Laser alignment of singlet CCl₂ at 100 GW/cm²

Treat singlet CCl₂ as a rigid rotor with polarizabilities 9.31, 5.88 and 4.69 Å³ along its principal axes of inertia a, b and c (B3LYP/def2-TZVPPD), in a linearly polarized, nonresonant laser. With no angular momentum about the polarization, a state is a function of the polarization's direction n = (x, y, z) in that frame. In GHz, with L = −i n×∇ on the unit sphere, rounded rotational constants, a coupling of 0.3163 per Å³·GW/cm² and an isotropic shift dropped,

H = 50 L_x² + 3.63 L_y² + 3.39 L_z² − 146x² − 38y².

Ignoring nuclear spin, bound the ground level E, the distance δ to the lowest level that is odd under n → −n, and the alignment ⟨x²⟩. All claims are about this model, not about experiment.

Bounds, including derived ones, are rounded outwards (lower ones down, upper ones up). Percentages come from the printed numbers.

Write X = x², Y = y² and Z = z², so that X + Y + Z = 1. Since ‖(iL_x − w·yz)ψ‖² ≥ 0, L_x² ≥ w(Z − Y) − w²YZ for any real w, and cyclically for the other axes. The choices w = (−0.23, 5.54, −5.32) give

50 L_x² ≥ −11.5(Z − Y) − 2.645YZ,
3.63 L_y² ≥ 20.1102(X − Z) − 111.410508ZX,
3.39 L_z² ≥ −18.0348(Y − X) − 95.945136XY,

so H ≥ U ≈ −107.855X − 44.535Y − 31.61Z − 2.645YZ − 111.411ZX − 95.945XY. A quadratic on a triangle is lowest at a corner, or at a stationary point of an edge or of the inside. The corners give −107.855, −44.535 and −31.610, and the stationary points −110.630 at (0.842, 0, 0.158), −110.628 at (0.83, 0.17, 0) and −110.643 at (0.835, 0.083, 0.081). Hence E ≥ −110.65, where the potential alone gives −146.

The table shows what each square is worth, with the other w's optimized again. If the w's add to zero, U is the local energy of the exponential of a quadratic form, as in Barta's method. Slack is the distance to the best upper bound below, −107.49551914, relative to the zero-point energy 38.5.

choice | bound | slack
all three free | −110.65 | 8.2%
sum zero: (−0.227, 5.6, −5.373) | −110.66 | 8.2%
without 50 L_x² | −110.76 | 8.5%
without 3.63 L_y² | −121.2 | 36%
without 3.39 L_z² | −120.0 | 32%

Here the third free parameter gains almost nothing over Barta's form.

From above, |x|⁵ has ⟨x²⟩ = 11/13 and energy 7.02·25/9 − 146·11/13 − 38/13, so E ≤ −106.96, too high by 1.4% of the zero-point energy. To converge, keep the spherical harmonics of one parity up to degree J (Ritz's upper bound), and among the rest replace the potential by −146. That lowers H and leaves only degree J + 2 coupled, while higher degrees lie above 3.39(J + 4)(J + 5) − 146.

J (even, odd) | E | odd level | δ | time
0, 1 | [−143, −61] | [−131, −88] | [−70, 55] | 10 ms
2, 3 | [−117, −100] | [−109.4, −105.5] | [−10, 12] | 10 ms
4, 5 | [−107.76, −107.06] | [−107.51, −107.40] | [−0.45, 0.36] | 20 ms
6, 7 | [−107.499, −107.485] | [−107.4753, −107.4740] | [0.009, 0.025] | 20 ms
8, 9 | [−107.49554, −107.49542] | [−107.4750565, −107.4750488] | [0.02036, 0.02050] | 30 ms
10, 11 | [−107.49551921, −107.49551874] | [−107.47505550, −107.47505546] | [0.0204632, 0.0204638] | 40 ms
12, 13 | [−107.49551916, −107.49551914] | [−107.47505550, −107.47505548] | [0.0204636, 0.0204637] | 70 ms

This passes the three squares at J = 4. Without the laser δ would be 7.02, so it is now 0.0029 of that. E is concave in the coefficient 146 of −x², with slope −⟨x²⟩. It is at least −106.6637 at 145 and −108.32804 at 147, and at most −107.49551 midway. So (−106.6637 + 107.49551)/1 ≤ ⟨x²⟩ ≤ (−107.49551 + 108.32804)/1, and the a axis of singlet CCl₂ has 0.83181 ≤ ⟨x²⟩ ≤ 0.83253. The last Ritz state has means (0.832, 0.085, 0.082) for (X, Y, Z), uncertified.

Gaps and ratios use the printed bounds unless stated. Intermediate decimals and uncertified values are each rounded from full precision.